Two electrons on a ring with a barrier

Two electrons (ħ = m = 1) move in the continuum on a ring of circumference 4, with −2 ≤ x ≤ 2, in the potential v(x) = 2χ[−0.5, 0.5], where χ is 1 on its interval and 0 elsewhere. They have the softened Coulomb repulsion w(r) = 0.5/√(r² + 0.25) along the chord r = (4/π)|sin(πΔx/4)|. E is the lowest singlet without flux. What does a flux Φ of half a quantum do?

Bounds, including those on w and one-electron levels, are rounded outwards (lower ones down, upper ones up). Tabulated gaps come from the printed numbers.

The lowest one-electron levels are:
Φ | orbital | free wavenumber | energy to first order in v | certified at least
0 | 1 | 0 | 0 + 0.500 | 0.261
0 | 2, 3 | ±(1/2)π | 1.234 + 0.500 ± 0.318 | 1.382, 2.114
½ | 1, 2 | ±(1/4)π | 0.308 + 0.500 ± 0.450 | 0.347, 0.997
Dropping w gives E ≥ 2 × 0.261 = 0.522, and w ≥ w(4/π) ≥ 0.365 raises that to 0.887.

A preliminary trial state gives E ≤ 1.13. Bazley's inequality w ≥ P[P(w + c)⁻¹P]⁻¹P − c holds for any projection P and shift c > 0. If P keeps the orbital products with energy under the cutoff 1.13 + c, all others stay at or above 1.13, and a finite matrix gives the bound. For the orbitals (1,1) alone, ⟨w⟩ ≈ 0.615 would become 1/0.6297 − 1 ≈ 0.588 at c = 1. The cutoff 2.13 keeps (1,1) and (1,2), where 1/(w + 1) ≈ [[0.630, 0], [0, 0.592]]. From unrounded entries and orbital energies, H becomes [[1.110, 0], [0, 2.334]], which gives 1.110. The final trial state's main configurations in the first eight orbitals have these uncertified weights.
orbitals | energy | in that matrix's lowest state | in the final trial state
(1,1) | 2 × 0.261 = 0.522 | 1.0000 | 0.9930
(2,2) | 2 × 1.382 = 2.764 | left out | 0.0038
(1,3) | 0.261 + 2.114 = 2.375 | left out | 0.0024
(3,3) | 2 × 2.114 = 4.228 | left out | 0.0006
all others | – | under 0.0005 | 0.0002

Rayleigh–Ritz gives upper bounds, and gaps are relative to w's effect, 0.599.
c | cutoff | states | lower | upper | gap | time
1 | 2.13 | 2 | 1.110 | 1.137 | 4.5% | 30 ms
3 | 4.13 | 5 | 1.1194 | 1.1239 | 0.75% | 30 ms
10 | 11.13 | 15 | 1.12054 | 1.12068 | 0.023% | 30 ms
30 | 31.13 | 38 | 1.120592 | 1.120628 | 0.0060% | 30 ms
So 1.120592 ≤ E ≤ 1.120628. Even without w, the enclosures of the orbital energies would leave a gap of 2.5×10⁻⁵. The trial state has ⟨w⟩ ≈ 0.582 and largest natural occupations 1.991, 0.008, 0.001, under 0.001.

The same method encloses the other states.
state | bound without w | main orbitals and weight | lower | upper | minus E
lowest triplet at Φ = 0 | 1.643 | (1,2), over 99% | 2.080454 | 2.080494 | [0.959826, 0.959902]
lowest singlet at Φ = ½ | 0.694 | (1,1), 99% | 1.327337 | 1.327360 | [0.206709, 0.206768]
lowest triplet at Φ = ½ | 1.344 | (1,2), over 99% | 1.781859 | 1.781907 | [0.661231, 0.661315]
The flux raises the ground state by between 0.206709 and 0.206768. The ground state is a singlet at both fluxes.

Other repulsions give:
w | ground state at Φ = 0 | at Φ = ½ | shift
0.05/√(r² + 0.25) | singlet [0.58338, 0.58342] | singlet [0.76062, 0.76065] | [0.17720, 0.17727]
0.125/√(r² + 0.25) | singlet [0.67475, 0.67479] | singlet [0.85698, 0.85700] | [0.18219, 0.18225]
0.25/√(r² + 0.25) | singlet [0.82540, 0.82544] | singlet [1.01591, 1.01593] | [0.19047, 0.19053]
0.75/√(r² + 0.25) | singlet [1.40775, 1.40780] | singlet [1.62993, 1.62996] | [0.22213, 0.22221]